From D towards DQG, one inequality at a time: 4-pyrone (C₅H₄O₂), (8e, 8o)

The model geometry is planar C2v, with these bond lengths in Å: C1–O1 1.22; C1–C2, C1–C5 1.46; C2–C3, C4–C5 1.34; C3–O2, C4–O2 1.34; C2–H1, C5–H4 1.08; C3–H2, C4–H3 1.08. Angles: C5–C1–C2 112°, C3–C2–C1 121°, H1–C2–C1 118°, H2–C3–C2 124°. H is the Coulomb Hamiltonian of 8 electrons in the 8 natural orbitals of a ¹A₁ CASSCF/6-31G solution, with 21 inner orbitals (12 a₁, 1 b₁, 8 b₂) kept full. This finite model is defined by its integrals in double precision, and its lower bounds say nothing about the continuum.

Orbitals (C2v labels; main atomic weights):
1 (a₁): σ(C1–O1); O1 2p 64%, C1 2p 25%
2 (b₁): π(C–O, C–C); C1 2p 37%, O1 2p 28%, C2/C5 2p 27%
3 (a₂): π(C2–C3, C4–C5); C3/C4 2p 53%, C2/C5 2p 47%
4 (b₁): mixed π; O1 2p 38%, C2/C5 2p 31%, C3/C4 2p 24%
5 (b₁): π*(C–O, C–C); C3/C4 2p 40%, C1 2p 21%, O1 2p 21%
6 (a₂): π*(C2–C3, C4–C5); C2/C5 2p 53%, C3/C4 2p 47%
7 (b₁): π*(C–O, C–C); C1 2p 35%, C2/C5 2p 31%, C3/C4 2p 15%
8 (a₁): σ*(C1–O1); C1 2p 29%, O1 2p 25%, C1 2s 23%, non-valence 10%

The determinant Φ with occupations |22220000⟩ lies at −341.2012 hartree. E is H's lowest singlet eigenvalue, in millihartree (mEh) from there, and −E will be called the correlation energy. Starting from the D lower bound, how much does each short violated inequality of type Q or G buy?

Energy bounds are rounded outwards (lower ones down, upper ones up). The gaps and percentages that follow come from the printed numbers.

⟨H⟩ is linear in the one- and two-electron density matrices (the moments), so its minimum under conditions that every state obeys is a lower bound, here certified in interval arithmetic. The minimizing moments are called the optimum. With annihilators a, occupations n = a†a and their total N, ⟨B†B⟩ ≥ 0 for any linear combination B of monomials aa (D), a†a† (Q) or a†a (G). The moments are spin-invariant, and obey the sum rules ⟨X(N − 8)⟩ = ⟨XS_z⟩ = 0 for X = 1 or a†a.

Full CI (492 ¹A₁ functions) gives a state Ψ with the leading weights |22220000⟩ 0.878, |22111100⟩ 0.019, |22202000⟩ 0.013, |22020200⟩ 0.013, |21211010⟩ 0.011, |22110110⟩ 0.0076 and occupations 1.978, 1.948, 1.915, 1.904, 0.096, 0.088, 0.048, 0.022. Ψ proves E ≤ −132.77 and is numerically exact, so a lower bound's gap to that is its own slack. D gives E ≥ −4446.6, a gap of 3249% of the correlation energy, and DQG gives E ≥ −141.81 (6.8%, in 0.3 s). Each step below finds a few monomials that expose a violation in the last optimum, imposes the condition on all their combinations (a small block of its matrix), and minimizes again. Progress is given as a share of the way from D to DQG. Moments are uncertified, and those of the D optimum include the occupations 3.809, 0.000, 3.630, 0.000, 0.000, 0.370, 0.000, 0.191.

Step 1. The optimum violates G on orbitals 1 [σ(C1–O1)] and 3 [π(C2–C3, C4–C5)]. For B = a†₁↑a₃↓, B†B = (1−n₁↑)n₃↓ = n₃↓ − n₁↑n₃↓ has the mean 0.011 in Ψ, but −5.083 in that optimum. Then E ≥ −4215.6, up by 231.0, and 5.4% of the way.

Step 2. The optimum violates G on orbitals 1 [σ(C1–O1)] and 4 [mixed π]. For B = a†₁↑a₄↓, B†B = (1−n₁↑)n₄↓ = n₄↓ − n₁↑n₄↓ has the mean 0.009 in Ψ, but −2.953 in that optimum. Then E ≥ −3513.3, up by 702.3, and 22% of the way.

Step 3. The optimum violates Q on orbital 3 [π(C2–C3, C4–C5)]. For B = a†₃↑a†₃↓, B†B = (1−n₃↑)(1−n₃↓) = 1 − n₃↑ − n₃↓ + n₃↑n₃↓ has the mean 0.023 in Ψ, but −1.456 in that optimum. Then E ≥ −3443.3, up by 70.0, and 23% of the way.

Step 4. The optimum violates Q on orbital 1 [σ(C1–O1)]. For B = a†₁↑a†₁↓, B†B = (1−n₁↑)(1−n₁↓) = 1 − n₁↑ − n₁↓ + n₁↑n₁↓ has the mean 0.005 in Ψ, but −1.152 in that optimum. Then E ≥ −3159.3, up by 284.0, and 30% of the way.

Step 5. The optimum violates G on orbitals 2 [π(C–O, C–C)] and 4 [mixed π]. For B = a†₄↑a₂↑, B†B = n₂↑(1−n₄↑) = n₂↑ − n₂↑n₄↑ has the mean 0.047 in Ψ, but −1.706 in that optimum. Then E ≥ −3083.2, up by 76.1, and 32% of the way.

Step 6. The optimum violates G on orbitals 2 [π(C–O, C–C)] and 4 [mixed π]. Take B₁ = a†₄↓a₂↓ and B₂ = a†₂↑a₄↑.
rounded mean of | Ψ | after step 5
B₁†B₁ = n₂↓(1−n₄↓) = n₂↓ − n₂↓n₄↓ | 0.047 | 0.000
B₂†B₂ = (1−n₂↑)n₄↑ = n₄↑ − n₂↑n₄↑ | 0.025 | −0.045
B₁†B₂ = a†₂↓a₄↓a†₂↑a₄↑ = a†₂↑a†₂↓a₄↓a₄↑ | 0.011 | −1.686
The last column's −0.045 for B₂ is already impossible, and the cross term makes it worse. For B = B₁ + B₂, ⟨B†B⟩ = 0.000 − 0.045 − 2×1.686 = −3.417, against 0.094 in Ψ. Then E ≥ −2969.7, up by 113.5, and 34% of the way.

Step 7. The optimum violates G on orbitals 1 [σ(C1–O1)], 2 [π(C–O, C–C)] and 4 [mixed π]. Take B₁ = a†₄↑a₁↑ and B₂ = a†₂↑a₁↑.
rounded mean of | Ψ | after step 6
B₁†B₁ = n₁↑(1−n₄↑) = n₁↑ − n₁↑n₄↑ | 0.047 | −0.175
B₂†B₂ = n₁↑(1−n₂↑) = n₁↑ − n₁↑n₂↑ | 0.025 | −0.367
B₁†B₂ = −n₁↑a†₂↑a₄↑ | 0.001 | −0.992
The last column's −0.367 for B₂ is already impossible, and the cross term makes it worse. For B = B₁ + B₂, ⟨B†B⟩ = −0.175 − 0.367 − 2×0.992 = −2.526, against 0.074 in Ψ. Then E ≥ −2903.2, up by 66.5, and 36% of the way.

Step 8. The optimum violates G on orbitals 1 [σ(C1–O1)] and 3 [π(C2–C3, C4–C5)]. Take B₁ = a†₃↓a₁↓ and B₂ = a†₁↑a₃↑.
rounded mean of | Ψ | after step 7
B₁†B₁ = n₁↓(1−n₃↓) = n₁↓ − n₁↓n₃↓ | 0.042 | −0.052
B₂†B₂ = (1−n₁↑)n₃↑ = n₃↑ − n₁↑n₃↑ | 0.011 | −0.182
B₁†B₂ = a†₁↓a₃↓a†₁↑a₃↑ = a†₁↑a†₁↓a₃↓a₃↑ | 0.000 | 0.715
The last column's −0.182 for B₂ is already impossible, and the cross term makes it worse. For B = B₁ − B₂, ⟨B†B⟩ = −0.052 − 0.182 − 2×0.715 = −1.664, against 0.053 in Ψ. Then E ≥ −2898.5, up by 4.7, and 36% of the way.

Step 9. The optimum violates G on orbitals 2 [π(C–O, C–C)], 3 [π(C2–C3, C4–C5)] and 4 [mixed π]. Take B₁ = a†₃↑a₄↓ and B₂ = a†₃↑a₂↓.
rounded mean of | Ψ | after step 8
B₁†B₁ = (1−n₃↑)n₄↓ = n₄↓ − n₃↑n₄↓ | 0.027 | −0.051
B₂†B₂ = n₂↓(1−n₃↑) = n₂↓ − n₂↓n₃↑ | 0.036 | −0.086
B₁†B₂ = (1 − n₃↑)a†₄↓a₂↓ | −0.008 | 0.845
The last column's −0.086 for B₂ is already impossible, and the cross term makes it worse. For B = B₁ − B₂, ⟨B†B⟩ = −0.051 − 0.086 − 2×0.845 = −1.827, against 0.079 in Ψ. Then E ≥ −2813.9, up by 84.6, and 38% of the way.

Step 10. The optimum violates G on orbitals 2 [π(C–O, C–C)], 4 [mixed π] and 6 [π*(C2–C3, C4–C5)]. Take B₁ = a†₄↑a₆↓ and B₂ = a†₂↑a₆↓.
rounded mean of | Ψ | after step 9
B₁†B₁ = (1−n₄↑)n₆↓ = n₆↓ − n₄↑n₆↓ | 0.016 | −0.358
B₂†B₂ = (1−n₂↑)n₆↓ = n₆↓ − n₂↑n₆↓ | 0.007 | −0.375
B₁†B₂ = −n₆↓a†₂↑a₄↑ | 0.009 | 1.149
The last column's −0.375 for B₂ is already impossible, and the cross term makes it worse. For B = B₁ − B₂, ⟨B†B⟩ = −0.358 − 0.375 − 2×1.149 = −3.031, against 0.005 in Ψ. Then E ≥ −2767.1, up by 46.8, and 39% of the way.

Some later steps, taken in the same way:
step | type | the block's lowest eigenvalue | E ≥ | of the way | gap over −E
15 | Q | −0.52 | −2400.5 | 48% | 1708%
20 | G | −0.45 | −2146.5 | 53% | 1517%
30 | G | −0.39 | −1892.9 | 59% | 1326%
40 | Q | −0.20 | −1757.4 | 62% | 1224%

At step 10, withdrawing the block of step 1, 2, 3, 4, 5, 6, 7, 8, 9 or 10 would cost 30.4, under 0.1, 6.6, 500.8, under 0.1, 111.0, 93.1, 9.5, 117.3 or 46.8 mEh. After step 40, the whole matrices still have an eigenvalue of −1.1 in Q and −3.6 in G.